Eight impenetrable particles of unequal masses

Point particles of masses 3, 3, 3, 3, 3, 4, 3 and 6 keep that order in a hard box of length 1. H = −Σ(1/mᵢ)∂ᵢ², and ψ vanishes at every contact, so this is a billiard in an 8-simplex. Bound its ground energy E, in units of π².

Bounds are rounded outwards (lower ones down, upper ones up). Percentages come from the printed bounds.

Equal masses m are free fermions with E = 204/m, and adding mass lowers E, so 34 ≤ E ≤ 68.

Let s₀, …, s₈ be the gaps. Their product φ is positive, and its local energy Hφ/φ, whose minimum is a lower bound (Barta), is 2/(3s₀s₁) + 2/(3s₁s₂) + 2/(3s₂s₃) + 2/(3s₃s₄) + 2/(3s₄s₅) + 1/(2s₅s₆) + 2/(3s₆s₇) + 1/(3s₇s₈). Apply AM–GM with the weights (8, 5, 6, 6, 6, 5, 6, 6)/48. The resulting monomial is least at s = (8, 13, 11, 12, 12, 11, 11, 12, 6)/96, so π²E ≥ 8×48³/(6⁶·8⁸·11³³·12³⁶·13¹³·15⁵·18²⁴·20⁵·24⁸·36⁶)^(1/48), or E ≥ 36.93.

Dropping the kinetic energy of every (k + 1)-th particle turns it into a wall that may stand anywhere. A block between walls costs e/length², and by Hölder the blocks together cost at least (Σ∛e)³. Unequal blocks are triangles and tetrahedra, certified by finite elements. Their e and all cube roots are rounded down.

k | frozen particles | blocks' masses and e | cost
1 | 1, 3, 5, 7 | (3) 1/3; (3) 1/3; (4) 1/4; (6) 1/6 | (0.693 + 0.693 + 0.629 + 0.550)³ ≥ 16.87
1 | 2, 4, 6, 8 | (3) 1/3; (3) 1/3; (3) 1/3; (3) 1/3 | (0.693 + 0.693 + 0.693 + 0.693)³ ≥ 21.30
2 | 1, 4, 7 | (3, 3) 5/3; (3, 4) 1.450; (6) 1/6 | (1.185 + 1.131 + 0.550)³ ≥ 23.54
2 | 2, 5, 8 | (3) 1/3; (3, 3) 5/3; (4, 3) 1.450 | (0.693 + 1.185 + 1.131)³ ≥ 27.24
2 | 3, 6 | (3, 3) 5/3; (3, 3) 5/3; (3, 6) 1.214 | (1.185 + 1.185 + 1.066)³ ≥ 40.56
3 | 1, 5 | (3, 3, 3) 14/3; (4, 3, 6) 3.381 | (1.671 + 1.500)³ ≥ 31.88
3 | 2, 6 | (3) 1/3; (3, 3, 3) 14/3; (3, 6) 1.214 | (0.693 + 1.671 + 1.066)³ ≥ 40.35
3 | 3, 7 | (3, 3) 5/3; (3, 3, 4) 4.237; (6) 1/6 | (1.185 + 1.618 + 0.550)³ ≥ 37.69
3 | 4, 8 | (3, 3, 3) 14/3; (3, 4, 3) 4.304 | (1.671 + 1.626)³ ≥ 35.83

Each particle moves in k of its k + 1 rows, so E ≥ 16.87 + 21.30 ≥ 38.17, E ≥ (23.54 + 27.24 + 40.56)/2 ≥ 45.67 and E ≥ (31.88 + 40.35 + 37.69 + 35.83)/3 ≥ 48.58. From above, try Πsᵃ, with a power a for each gap.

gap | adjacent Σ1/m | a | Σ(1/m)/(2a − 1) | mean s
s₀ | 1/3 | 5/4 | 2/9 | 3.5/34.5 = 0.101
s₁ | 1/3 + 1/3 = 2/3 | 3/2 | 1/3 | 4/34.5 = 0.116
s₂ | 1/3 + 1/3 = 2/3 | 3/2 | 1/3 | 4/34.5 = 0.116
s₃ | 1/3 + 1/3 = 2/3 | 3/2 | 1/3 | 4/34.5 = 0.116
s₄ | 1/3 + 1/3 = 2/3 | 3/2 | 1/3 | 4/34.5 = 0.116
s₅ | 1/3 + 1/4 = 7/12 | 3/2 | 7/24 | 4/34.5 = 0.116
s₆ | 1/4 + 1/3 = 7/12 | 3/2 | 7/24 | 4/34.5 = 0.116
s₇ | 1/3 + 1/6 = 1/2 | 3/2 | 1/4 | 4/34.5 = 0.116
s₈ | 1/6 | 1 | 1/6 | 3/34.5 = 0.087

With Σ(2a + 1) = 34.5 and the fourth column's sum, Dirichlet's integral gives π²E ≤ 33.5×32.5×(23/9)/4. A polynomial factor improves on it:

degree | terms | E ≤ | excess over 48.58 | time
0 | 1 | 70.48 | 45% | 4 ms
1 | 9 | 69.78 | 44% | 4 ms
2 | 45 | 65.05 | 34% | 7 ms
3 | 165 | 63.69 | 31% | 30 ms

So 48.58 ≤ E ≤ 63.69, where the lower bound is that of k = 3. The last trial state has the mean gaps (0.096, 0.120, 0.122, 0.122, 0.122, 0.116, 0.115, 0.109, 0.078).